A donor near a hard surface in a strong magnetic field

A unit charge sits at the origin, and the electron is kept to 0.5 < z by a hard wall, with no image forces. In effective atomic units the nonrelativistic electron has H = ½(p + A)² − 5000 − 1/r, with A = 5000(−y, x, 0), so B = 10000, and the lowest Landau level is at 0. In the 3D continuum, enclose E, the second level with L_z = −2.

Bounds, including those on constants and percentages, are rounded outwards (lower ones down, upper ones up), as are the least and greatest depths; even an exact value may get a small safety margin. Gaps and percentages come from the printed numbers.

Since 1/r ≤ 1/z, one-dimensional hydrogen gives E ≥ −1/8.

The Landau level n costs 10000n. Let Vₙ(z) be the attraction's element between levels 0 and n. A unit charge at the origin has V₀ = √5000·[(3 − 4ζ² + 4ζ⁴)g + 6ζ − 4ζ³]/8, with ζ = √5000·|z| and g = √π exp(ζ²) erfc ζ. That peaks at (3/8)√(5000π) ≤ 47, where (Vₙ/V₀)² = 1/12, 3/128 and 5/512 for n = 1, 2, 3, and falls as 1/|z| − 0.0003/|z|³. On n ≥ 1, a computed matrix norm gives 1/r ≤ 0.53n√B, so the attraction uses at most 0.53/√10000 ≤ 0.0054 of those levels' cost. Completing the square on them puts E between the second levels of the 1D wells V₀ and
  W = V₀ + Y/0.9946,  Y = Σ Vₙχₙ over all n ≥ 1.
Freezing z gives χₙ = Vₙ/(10000n), and Schur's test allows the smoothed χₙ = (10000n + ½p_z²)⁻¹Vₙ, taken on the whole line. The table's Y is summed from unrounded Vₙ.
z | axial attraction | V₀ | V₁ | V₂ | frozen Y | smoothed Y
0.5 | 2.00 | 2.00 | 0.00138 | 2.3e-6 | 1.9e-10 | 1.9e-10
0.505 | 1.98 | 1.98 | 0.00134 | 2.2e-6 | 1.8e-10 | 1.8e-10
0.51 | 1.96 | 1.96 | 0.00130 | 2.1e-6 | 1.7e-10 | 1.7e-10
0.52 | 1.92 | 1.92 | 0.00123 | 1.9e-6 | 1.5e-10 | 1.5e-10
0.54 | 1.85 | 1.85 | 0.00110 | 1.6e-6 | 1.2e-10 | 1.2e-10
0.6 | 1.67 | 1.67 | 7.99e-4 | 9.4e-7 | 6.4e-11 | 6.4e-11
0.9 | 1.11 | 1.11 | 2.37e-4 | 1.2e-7 | 5.6e-12 | 5.6e-12

The nodes of u″ = −q²u, q² = 2(depth + ε), count the levels below ε. Take ε = −0.1067 with the frozen W's greatest depth in each step, and ε = −0.068 with V₀'s least. Start from u(0.5) = 0, and carry q and u′/u unrounded.
z | greatest | q | final u′/u | least | q | final u′/u
0.5 to 1 | 2 | 1.95 | 1.33 | 0.999 | 1.36 | 1.68
1 to 1.3 | 1.01 | 1.34 | 0.529 | 0.767 | 1.18 | 0.814
1.3 to 1.6 | 0.77 | 1.15 | 0.0983 | 0.624 | 1.05 | 0.374
1.6 to 2 | 0.627 | 1.02 | −0.329 | 0.499 | 0.928 | 0.0107
2 to 2.5 | 0.502 | 0.889 | −0.914 | 0.399 | 0.814 | −0.338
2.5 to 3 | 0.401 | 0.767 | −2.36 | 0.332 | 0.727 | −0.746
3 to 5 | 0.334 | 0.674 | 0.369 (after a node) | 0.199 | 0.512 | 1.14 (after a node)
5 to 6.3 | 0.201 | 0.434 | 0.0613 | 0.158 | 0.424 | 0.331
6.3 to 7.2 | 0.159 | 0.323 | −0.0337 | 0.138 | 0.374 | 0.153
7.2 to 8 | 0.14 | 0.258 | −0.0902 | 0.124 | 0.335 | 0.0542
8 to 8.9 | 0.126 | 0.196 | −0.137 | 0.112 | 0.297 | −0.0257
8.9 to 10.1 | 0.113 | 0.112 | −0.182 | 0.0989 | 0.249 | −0.105
10.1 to 12 | 0.0993 | 0.122i | −0.233 | 0.0831 | 0.174 | −0.208
12 to 14 | 0.0834 | 0.216i | −0.259 | 0.0713 | 0.0812 | −0.383
Beyond 14 the depths 0.0716 and 0 add a node if u′/u < −0.265 and −0.369. With 1 and 2 nodes, −0.1067 ≤ E ≤ −0.068.

With fine steps, and χ₁ to χ_N smoothed and used in the trial f(z)(|0⟩ + Σχₙ|n⟩):
N | lower | upper | gap/binding | seconds
0 | −0.084155 | −0.084142 | 0.015% | 0.1
1 | −0.084155 | −0.084142 | 0.015% | 0.1
Relative gaps use the electron's binding energy at the best upper bound, 0.084142. The adiabatic approximation, which keeps V₀ alone, has its level between −0.084155 and −0.084142. So the fine steps account for a gap of at most 0.016%, and that approximation misses at most 0.016% of the binding. The binding energy is overstated 1.49 times by 1/r ≤ 1/z.

The adiabatic state has ⟨V₀⟩ ≈ 0.148, ⟨z⟩ ≈ 8.9 and √⟨z²⟩ ≈ 9.57 (uncertified), and rms distance from the axis √(6/10000) ≈ 0.0245.

Varying the wall's z:
wall's z | lower | upper
1 | −0.0695830 | −0.0695734
0 | −0.124633 | −0.124612
−0.2 | −0.280069 | −0.280024
−0.5 | −0.352568 | −0.352512
−1 | −0.385260 | −0.385197
−2 | −0.429022 | −0.428946